Temple's bound with a proved gap for a 10-site piece of the triangular lattice in the Hubbard model

The sites, with one orbital each, lie on a triangular grid:

 1   2   3   4   5
   6       7   8
     9  10

The 14 nearest-neighbour bonds are 1–2–3–4–5, 7–8, 9–10, 1–6, 2–6, 3–7, 4–7, 4–8, 5–8, 6–9 and 7–10. The Hamiltonian is H = −t Σ hᵢⱼ + Σ εᵢnᵢ + U Σ nᵢ↑nᵢ↓, where hᵢⱼ = Σσ (c†ᵢσ cⱼσ + h.c.) hops along a bond. Here t = 1 and U = 2, so energies are in units of t. The site energy εᵢ is 2 on site 9, and 0 elsewhere.

With five electrons and total spin 3/2, this finite lattice model has 1,848 multiplets, with energies E₀ ≤ E₁ ≤ …. We bound E₀ from both sides, using only products of the Hamiltonian with vectors.

Bounds are rounded outwards: lower ones (including Temple's ρ) down, and upper ones (the mean energies) up. Differences and percentages come from the printed numbers.

Temple's inequality says that a state with mean energy m and variance σ² gives E₀ ≥ m − σ²/(ρ − m), provided that m < ρ ≤ E₁. It follows from ⟨(H − E₀)(H − ρ)⟩ ≥ 0. A Ritz value for E₁ is an upper bound, so it can't serve as ρ. But the repulsion is positive, so no level Eⱼ falls as U grows, and at U = 0 all are known. The one-electron levels are −3.0924, −2.1631, −0.9258, −0.6023, 0.5568, 0.7975, 1, 1.6729, 1.8870 and 2.8693. Listing their occupations from the lowest up, the free quartets begin:

level | occupations | energy
E₀ | 2111 | −9.8760
E₁ | 1211 | −8.9467
E₂ | 21101 | −8.7169
E₃ | 211001 | −8.4762
E₄ | 21011 | −8.3934
E₅ | 2110001 | −8.2737

The free E₁ gives ρ = −8.947, but at U = 2 the best trial state has m = −9.1999759, which leaves little room. So start from E₂ ≥ −8.717 and raise U in steps, with the start and the steps planned from the numerical low spectrum up to the final U. Eⱼ ≥ x means that at most j levels lie below x, so finding i of them in a window under x leaves at most j − i below the window, there and at all larger U. Residuals verify each value to 10⁻⁴ (<0.01 s in all, without the planning).

U | known | eigenvalues found below that | conclusion
0.6 | E₂ ≥ −8.717 | −8.7344 | E₁ ≥ −8.735

So ρ = −8.735 is valid at U = 2. The trial states are Lanczos vectors grown from the free ground quartet, which has Σ⟨nᵢ↑nᵢ↓⟩ = 0.003 + 0.015 + 0.083 + 0.087 + 0.039 + 0.005 + 0.094 + 0.064 + 0.0004 + 0.019 ≈ 0.409, and so m ≈ −9.8760 + 2×0.409. The tridiagonal matrix begins with −9.06, −1.49, −2.55, −3.34, −2.24 on its diagonal and 0.98, 2.10, 2.92, 2.49 beside it. Lehmann's bound is Temple's for the vector of the same Krylov space that makes it highest. Widths are shares of the 0.142 that m gains in all.

Lanczos steps | m ≥ E₀ | σ² | ρ − m | Temple | width | Lehmann | width
0 | −9.0575 | 0.967 | 0.3225 | −12.06 | 2114% | −12.06 | 2114%
1 | −9.183 | 0.0708 | 0.448 | −9.35 | 118% | −9.34 | 111%
2 | −9.1949 | 0.0162 | 0.4599 | −9.231 | 25% | −9.223 | 20%
3 | −9.1985 | 0.00503 | 0.4635 | −9.210 | 8.1% | −9.2061 | 5.4%
4 | −9.19946 | 0.00171 | 0.46446 | −9.2032 | 2.6% | −9.2019 | 1.7%
6 | −9.199907 | 0.000262 | 0.464907 | −9.20048 | 0.40% | −9.20023 | 0.23%
8 | −9.199965 | 0.000042 | 0.464965 | −9.200056 | 0.064% | −9.200014 | 0.035%
10 | −9.1999759 | 0.000012 | 0.4649759 | −9.200002 | 0.018% | −9.199987 | 0.0078%

Taking E₀ ≈ −9.1999759, after one step the upper bound is off by 0.017 and Temple's by 0.15. The inequality allows the admixed states to sit at ρ, 0.465 above E₀, while their typical excitation energy σ²/(m − E₀) is 0.0708/0.017 ≈ 4.2. The numerical E₁ ≈ −8.348 in place of ρ would narrow Temple's last bracket by a factor of 1.83. Temple's last bound is −9.200002, and Lehmann's best gives −9.199987 ≤ E₀ ≤ −9.1999759. This quartet is nondegenerate, with the next at least 0.4649759 higher.